Choosing moments to bound the energy of a nine-site piece of the square lattice in the Hubbard model

The sites, with one orbital each, lie on a square grid:

 1   2
 3   4   5   6
     7   8
     9

The 10 nearest-neighbour bonds are 1–2, 3–4–5–6, 7–8, 1–3, 2–4, 4–7, 5–8 and 7–9. The Hamiltonian is H = −t Σ hᵢⱼ + U Σ nᵢ↑nᵢ↓, where hᵢⱼ = Σσ (c†ᵢσ cⱼσ + h.c.) hops along a bond. Here t = 1 and U = 3, so energies are in units of t.

E₀ is the lowest energy of this finite lattice model with eight electrons. Which of 10 families of constraints raise a lower bound on it most?

Bounds are rounded outwards (lower ones down, upper ones up), and in the table of candidates, shares between 1.5% and 2% are rounded down. Unless stated otherwise, gaps and percentages come from the printed numbers.

The one-electron levels are ±2.562, ±1.562, ±1 and 0 (three times), so eight free electrons leave an open shell, with two in the three orbitals at 0, at a total of −10.25. With the interaction, the best determinant found, with Sᶻ = 1, gives E₀ ≤ −6.0087, and a Lanczos vector of spin 0 over 15,876 determinants gives E₀ ≤ −6.8018. Their difference, 0.7931, serves as the correlation energy.

A ground state makes the matrix ⟨A†B⟩ positive semidefinite for A, B in any list of operators, and has ⟨A†(Σnᵢ − 8)⟩ = 0, so the least ⟨H⟩ under these conditions is a lower bound. The first list has 1, cᵢσ, nᵢ, nᵢ↑nᵢ↓, cᵢ↑cᵢ↓, the spins Sᵢ and their adjoints. Averaging over spin rotations and the four permutations of the sites that preserve H leaves 142 unknown moments, and the bound is −10.2463, which up to rounding is no better than dropping the interaction. No state has the optimal moments found. They make site 5 empty, single and double with probabilities p₀ = 0.0002, p₁ = 0.9998 and p₂ = 0.0000, for which Cauchy–Schwarz limits √(⟨h₄₅⟩² + ⟨h₅₆⟩² + ⟨h₅₈⟩²) to √(8p₁)(√p₀ + √p₂) = 0.04, yet they have √(0.728² + 1.485² + 0.970²) = 1.92.

At site 5 the equations of motion are
  [c₅↑, H] = −c₄↑ − c₆↑ − c₈↑ + 3n₅↓c₅↑,
  [n₅↓c₅↑, H] = 3n₅↓c₅↑ − (n₅↓c₄↑ − S⁻₅c₄↓ + c†₄↓c₅↑c₅↓) − (n₅↓c₆↑ − S⁻₅c₆↓ + c†₆↓c₅↑c₅↓) − (n₅↓c₈↑ − S⁻₅c₈↓ + c†₈↓c₅↑c₅↓).
They suggest some of these 10 candidates, each taken together with adjoints, spin-rotated images and i ↔ j:
- Hubbard operators: nᵢ↓cᵢ↑ on the 9 sites
- hops: Σσ c†ᵢσ cⱼσ on the 10 bonds
- triplet pairs: cᵢ↑cⱼ↑ on the 10 bonds
- spin-dressed electrons: Sᶻᵢcⱼ↑ + S⁻ᵢcⱼ↓ on the 10 bonds
- pair-dressed holes: c†ⱼ↓cᵢ↑cᵢ↓ on the 10 bonds
- electron triples: cᵢ↑cᵢ↓cⱼ↑ on the 10 bonds
- distant spin dressings: Sᶻᵢcₖ↑ + S⁻ᵢcₖ↓ on the 12 pairs i, k two bonds apart
- two-site density matrices: ρ ⪰ 0 on the 10 bonds
- three-site density matrices: ρ ⪰ 0 on the 16 connected triples
- stationarity conditions: ⟨[H, A†B]⟩ = 0, true of any eigenstate, for A and B of the form cᵢ↑ or nᵢ↓cᵢ↑

Each round tries every candidate left. The table gives the share of the remaining gap that it closes, and the best is kept. A row ends when its family is kept. We stop after six rounds. Figures for sets whose bounds aren't printed use unrounded values.

candidate | round 1 | round 2 | round 3 | round 4 | round 5 | round 6
Hubbard operators | 69%
hops | 18% | 0% | 1% | 0.3% | 0.1% | <0.1%
triplet pairs | 0% | 0% | 0% | 0% | 0% | 0%
spin-dressed electrons | 0% | 51% | 47%
pair-dressed holes | 35% | 3% | 1.6% | 5% | 13%
electron triples | 0% | 0% | 0% | <0.1% | 0.5% | 1%
distant spin dressings | 0% | 52%
two-site density matrices | 31% | 1.6% | 2% | 1% | 0% | 0%
three-site density matrices | 56% | 46% | 18% | 20%
stationarity conditions | 0% | 0.4% | 1.8% | 3% | 6% | 5%

round | added | moments | largest block | seconds for the kept set | E₀ ≥ | gap/correlation energy
1 | Hubbard operators | 196 | 12 | 0.05 | −7.8702 | 135%
2 | distant spin dressings | 403 | 24 | 0.1 | −7.3138 | 65%
3 | spin-dressed electrons | 690 | 34 | 0.4 | −7.0741 | 34%
4 | three-site density matrices | 1087 | 34 | 1.2 | −7.0187 | 27%
5 | pair-dressed holes | 1333 | 44 | 1.3 | −6.9914 | 24%
6 | stationarity conditions | 1364 | 44 | 1.3 | −6.9823 | 23%

The distant spin dressings work together with the Hubbard operators: they raise the bound by under 0.001 in round 1, but by 0.5564 in round 2. Once the distant spin dressings are in, the gain from three-site density matrices falls from 0.486 to 0.092. Leaving one family out of the final set multiplies its gap by 3.1 (Hubbard operators), 1.53 (distant spin dressings), 1.81 (spin-dressed electrons), 1.33 (three-site density matrices), 1.13 (pair-dressed holes) and 1.05 (stationarity conditions).

Here are some uncertified moments of the optima found, beside the symmetry-averaged trial state's. Spin correlations are left out where the energy needn't fix them yet.

moment | round 1 | round 2 | round 6 | trial state
⟨n₁⟩ | 0.858 | 0.885 | 0.907 | 0.960
⟨n₂⟩ | 0.881 | 0.910 | 0.939 | 0.984
⟨n₄⟩ | 0.848 | 0.864 | 0.837 | 0.926
⟨n₅⟩ | 0.894 | 0.861 | 0.884 | 0.865
⟨n₆⟩ | 0.932 | 0.904 | 0.882 | 0.787
⟨n₁↑n₁↓⟩ | 0.057 | 0.064 | 0.076 | 0.089
⟨n₂↑n₂↓⟩ | 0.042 | 0.067 | 0.080 | 0.089
⟨n₄↑n₄↓⟩ | 0.056 | 0.087 | 0.089 | 0.115
⟨n₅↑n₅↓⟩ | 0.102 | 0.095 | 0.111 | 0.113
⟨n₆↑n₆↓⟩ | 0.046 | 0.043 | 0.052 | 0.047
⟨h₁₂⟩ | 1.035 | 0.958 | 0.947 | 0.924
⟨h₂₄⟩ | 0.813 | 0.790 | 0.782 | 0.791
⟨h₄₅⟩ | 0.699 | 0.742 | 0.715 | 0.659
⟨h₅₆⟩ | 1.264 | 1.223 | 1.238 | 1.330
⟨h₅₈⟩ | 0.926 | 0.872 | 0.875 | 0.850
⟨S₁·S₂⟩ | – | – | −0.297 | −0.355
⟨S₂·S₄⟩ | – | – | −0.201 | −0.270
⟨S₄·S₅⟩ | – | – | −0.070 | −0.067
⟨S₅·S₆⟩ | – | – | −0.325 | −0.330

The mean occupations per one-electron orbital, each rounded on its own, are:

level | round 1 | round 2 | round 6 | trial state
−2.562 | 1.953 | 1.893 | 1.907 | 1.910
−1.562 | 1.881 | 1.813 | 1.828 | 1.840
−1.000 | 1.725 | 1.722 | 1.772 | 1.791
0.000 | 0.756 | 0.812 | 0.745 | 0.724
1.000 | 0.140 | 0.046 | 0.110 | 0.105
1.562 | 0.033 | 0.046 | 0.090 | 0.118
2.562 | 0.0002 | 0.045 | 0.058 | 0.063

With the multipliers checked in interval arithmetic, the families kept give −6.9823 ≤ E₀ ≤ −6.8018. For other values of U, here is the bracket with the first list and Hubbard operators, and the share of it that one more family closes.

U | −8 | −2 | 1 | 2 | 4 | 8 | 16
E₀ ≤ | −35.037 | −15.074 | −8.806 | −7.677 | −6.123 | −4.578 | −3.533
E₀ ≥ | −35.937 | −15.687 | −9.261 | −8.478 | −7.397 | −6.267 | −5.396
hops | 0% | 0% | 0% | 0% | 0% | 0% | 0%
triplet pairs | 0% | 0% | 0% | 0% | 0% | 0% | 0%
spin-dressed electrons | 10% | 13% | 58% | 54% | 50% | 52% | 55%
pair-dressed holes | 17% | 11% | 5% | 4% | 3% | 3% | 2%
electron triples | 0% | 0% | 0% | 0% | 0% | 0% | 0.2%
distant spin dressings | 8% | 30% | 57% | 55% | 49% | 42% | 38%
two-site density matrices | 0.4% | 0% | 0.4% | 0.4% | 4% | 22% | 48%
three-site density matrices | 34% | 28% | 44% | 44% | 47% | 55% | 68%
stationarity conditions | 1% | 0.1% | 0.1% | 0.2% | 0.5% | 1% | 1%